Enclosing the natural occupation numbers of nitrogen dioxide

Nitrogen dioxide, NO₂, lies in the yz plane, with z pointing from N along the bisector of its two equal bonds. It has N–O = 1.19 Å and ∠ONO = 135°. Ĥ is the Coulomb Hamiltonian of 17 electrons (6 more are frozen) in 11 orbitals: 3a₁² 2b₂² 4a₁² 5a₁² 3b₂² 1b₁² 4b₂² 1a₂² 6a₁¹ of Hartree–Fock (ROHF) in cc-pVDZ, and the lowest 2 of the 3 virtual combinations closest to the STO-3G space. Its rounded integrals define a finite-basis problem, not the continuum one. Energies are in mEh, with totals counted from E(ROHF) = −204.041 Eh. The spin-averaged Fock levels are 3a₁ −1663 (57% on O), 2b₂ −1483 (67% on O), 4a₁ −912 (81% on O), 5a₁ −776 (60% on O), 3b₂ −773 (83% on O), 1b₁ −756 (53% on O), 4b₂ −544 (100% on O), 1a₂ −521 (100% on O), 6a₁ −223 (51% on N), 2b₁ 139 (53% on N) and 7a₁ 586 (52% on O). Percentages are uncertified weights of orbitals on sets of like atoms and, below, of vectors in excitations i → a of the ROHF determinant (only the largest are listed).

ψ is the lowest of 1391 ²A₁ states (in C₂v), and n₁ ≥ … ≥ n₁₁ are the eigenvalues of its spin-summed one-electron density matrix. Given sharp floors L under its energy and β under the next level, bound them from the energies E and occupations of trial states φ: Ritz vectors in the Hartree–Fock determinant's Krylov spaces. Bounds are rounded outwards. Widths are taken from the printed bounds; other table entries, intermediate steps and diagnostics use unrounded values.

As an exception, sums of occupations come from their rounded bounds. The margin (±) from Weyl's inequality is rounded up.

The second ²A₁ level (69% 5a₁ → 6a₁), rounded down, is β = 190. A verified Cholesky factorization of Ĥ − β plus a rank-one term proves that only ψ lies below it (this step needs the whole matrix, and is not timed below). A converged Temple bound gives L ≈ −129.42443. By Eckart, the angle between φ and ψ has sin²θ ≤ (E − L)/(β − L). Half of any orbital's occupation is a probability, sin²α, and no measurement separates two states by more than their angle, so α moves by at most θ. By min–max this holds for each n_k.

Krylov 4 lies 4.3940 above L, so θ ≤ arcsin √(4.3940/319.424) ≈ 0.1176. Its n₁₀ = 0.0914 has α = 0.2154, so ψ's lies between 2 sin²(0.2154 − θ) and 2 sin²(0.2154 + θ), in [0.019, 0.214]. Its n₈ = 1.9485 has α = 1.4097, so ψ's lies between 2 sin²(1.4097 − θ) and 2 sin²(1.4097 + θ), in [1.848, 1.997]. Weyl's inequality with the trace distance gives only n₁₀ = 0.0914 ± 0.235, which does not even prove it positive. The last column divides by the uncertified true n₁₀ = 0.111.
φ | dimension | ms to find φ | E − L | θ ≤ | true θ (uncertified) | n₈ of φ | of ψ | n₁₀ of φ | of ψ | width/n₁₀
ROHF | 1 | <0.1 | 129 | 0.691 | 0.31 | 2 | [1.189, 2] | 0 | [0, 0.811] | 7.3
Krylov 2 | 2 | 5 | 29.8 | 0.311 | 0.18 | 1.9810 | [1.684, 2] | 0.0386 | [0, 0.379] | 3.4
Krylov 4 | 4 | 11 | 4.39 | 0.118 | 0.080 | 1.9485 | [1.848, 1.997] | 0.0914 | [0.019, 0.214] | 1.8
Krylov 6 | 6 | 17 | 0.878 | 0.0525 | 0.037 | 1.9342 | [1.891, 1.967] | 0.1080 | [0.065, 0.161] | 0.86
Krylov 8 | 8 | 21 | 0.124 | 0.0198 | 0.014 | 1.9291 | [1.913, 1.943] | 0.1114 | [0.094, 0.131] | 0.33
Krylov 12 | 12 | 31 | 0.00528 | 0.00407 | 0.0032 | 1.9288 | [1.9257, 1.9318] | 0.1113 | [0.1075, 0.1151] | 0.068
Krylov 16 | 16 | 40 | 0.000166 | 0.000721 | 0.00053 | 1.9291 | [1.9285, 1.9297] | 0.1111 | [0.1104, 0.1118] | 0.013

With Krylov 16's θ ≤ 0.000721:
occupation | φ's natural orbital | in φ | α | in ψ
n₁ | 66% 3a₁ | 1.99922 | 1.55107 | [1.99916, 1.99928]
n₂ | 77% 2b₂ | 1.99913 | 1.54999 | [1.99907, 1.99920]
n₃ | 71% 4a₁ | 1.98774 | 1.49243 | [1.98751, 1.98797]
n₄ | 76% 3b₂ | 1.98412 | 1.48158 | [1.98386, 1.98438]
n₅ | 94% 5a₁ | 1.98338 | 1.47951 | [1.98311, 1.98365]
n₆ | 97% 4b₂ | 1.96720 | 1.44237 | [1.96682, 1.96757]
n₇ | 100% 1b₁ | 1.96350 | 1.43529 | [1.96311, 1.96389]
n₈ | 100% 1a₂ | 1.92907 | 1.38134 | [1.9285, 1.9297]
n₉ | 100% 6a₁ | 1.04061 | 0.80571 | [1.0391, 1.0421]
n₁₀ | 100% 2b₁ | 0.11114 | 0.23797 | [0.1104, 0.1118]
n₁₁ | 100% 7a₁ | 0.03488 | 0.13246 | [0.03450, 0.03527]

The weak occupations, from n₁₀ on, add up to [0.1449, 0.1471], while 17 less the others gives [0.1422, 0.1498]. Between 0.02 and 1.98, a common rule for choosing active orbitals, lie n₆ to n₁₁, and provably no others. Lowering L by 0.1 would widen n₁₀ to [0.095, 0.128], by 1 to [0.065, 0.168] and by 10 to [0.007, 0.323].

Varying N–O, with new orbitals, Krylov 16 gives:
N–O | E − L | β − L | θ ≤ | n₈ of φ | of ψ | n₁₀ of φ | of ψ
1.19 Å | 0.000166 | 319 | 0.000721 | 1.9291 (1a₂) | [1.9285, 1.9297] | 0.1111 (2b₁) | [0.1104, 0.1118]
1.40 Å | 0.00622 | 179 | 0.00590 | 1.8917 (1a₂) | [1.886, 1.897] | 0.1866 (2b₁) | [0.179, 0.194]
1.60 Å | 0.126 | 103 | 0.0350 | 1.8817 (1a₂) | [1.846, 1.913] | 0.2405 (2b₁) | [0.196, 0.288]
1.90 Å | 0.0462 | 85 | 0.0234 | 1.9205 (3b₂) | [1.901, 1.938] | 0.1362 (2b₁) | [0.113, 0.161]

So n₁₀ is higher at 1.60 Å than at any other value shown.